An interlayer exciton in a magnetic field

The carriers' planes are d = 1 apart, so v = 1/√(r² + 1). In excitonic units the relative motion in the continuum plane has H = −½∇² + V, with V = −v + 0.125r² for equal masses and zero pseudomomentum in a field B = 1. Enclose E, the third level with angular momentum m = 0.

Bounds are rounded outwards (lower ones down, upper ones up), and coefficients so as to lower each tangent and raise the parabola. Gaps and percentages come from the printed numbers.

Near 0, v ≈ 1 − 0.5r², and far out v ≈ 1/r − 0.5/r³. Since V ≥ −1/r, the Coulomb level with two nodes, n = 5/2, gives E ≥ −1²/(2·2.5²) = −2/25. V is convex in 1/r, so it lies above its tangent at r = 2.1, 1.574 − 3.052/r. Hence E ≥ 1.574 − 3.052²/(2·2.5²) ≥ 0.828. V is concave in r², so it lies below the parabola −0.458 + 0.1409r² that touches at r = 3. Its frequency is ω = √0.2818, so E ≤ −0.458 + 5ω ≤ 2.197.

Some values, each from the unrounded v:
r | r·v | V | tangent | parabola
0.08 | 0.0797 | −0.996 | −36.6 | −0.457
0.3 | 0.287 | −0.947 | −8.60 | −0.445
0.7 | 0.573 | −0.758 | −2.79 | −0.389
1 | 0.707 | −0.582 | −1.48 | −0.317
2 | 0.894 | 0.0528 | 0.0480 | 0.106
3 | 0.949 | 0.809 | 0.557 | 0.810
4 | 0.970 | 1.76 | 0.811 | 1.80
7 | 0.990 | 5.98 | 1.14 | 6.45
10 | 0.995 | 12.4 | 1.27 | 13.6

Temple's E ≥ ⟨H⟩ − variance/(ρ − ⟨H⟩) needs a floor ρ under all but three levels of m = 0. The tangent at r = 2.6, with n = 7/2, gives 2.488 − 5.208²/(2·3.5²) ≥ 1.38, which is below E. Counting nodes in a staircase below V gives ρ = 3.08.

Lehmann's and Ritz's bounds from (1 + αr)exp(−αr), with a geometric sequence of α chosen afresh in each row. The moments (uncertified) are Ritz's, and the variance is that of the mixture with the highest Temple bound. Gaps are relative to the last ⟨v⟩.
functions | first α | ratio | ⟨r⟩ | ⟨v⟩ | variance | lower | upper | gap/⟨v⟩ | seconds, given the α
3 | 1.2 | 1.2 | 2.43 | 0.526 | 0.52 | 1.0 | 2.7 | 4.1 | 0.05
4 | 1 | 1.5 | 3.15 | 0.403 | 1.0 | 1.0 | 2.5 | 3.6 | 0.06
5 | 1 | 1.2 | 2.97 | 0.405 | 0.36 | 1.81 | 2.21 | 0.97 | 0.07
7 | 0.9 | 1.2 | 2.84 | 0.409 | 0.10 | 2.028 | 2.114 | 0.21 | 0.08
10 | 0.9 | 1.2 | 2.78 | 0.412 | 0.013 | 2.080 | 2.091 | 0.027 | 0.1
14 | 1 | 1.2 | 2.78 | 0.411 | 0.0013 | 2.0884 | 2.0895 | 0.0027 | 0.2
19 | 0.7 | 1.2 | 2.78 | 0.411 | 1.7e-4 | 2.08918 | 2.08934 | 3.9e-4 | 0.2

So 2.08918 ≤ E ≤ 2.08934. Half of the variance comes from r < 5.2 with three functions, and from r < 5.2 with 19. Relative to ⟨v⟩, the earlier lower bounds fall short of the best upper one by 528% (Coulomb) and 307% (tangent).

Some low levels:
m, level | tangent | parabola | lower | upper
0, 1 | −0.51 | −0.113 | −0.18076 | −0.18073
1, 1 | 0.2249 | 0.5366 | 0.48341 | 0.48342
0, 2 | 0.2249 | 1.1132 | 1.01449 | 1.01454
2, 1 | 0.828 | 1.1132 | 1.07593 | 1.07596
1, 2 | 0.828 | 1.662 | 1.57306 | 1.57324
0, 3 | 0.828 | 2.197 | 2.08918 | 2.08934
So 2p lies at least 0.531 below 2s.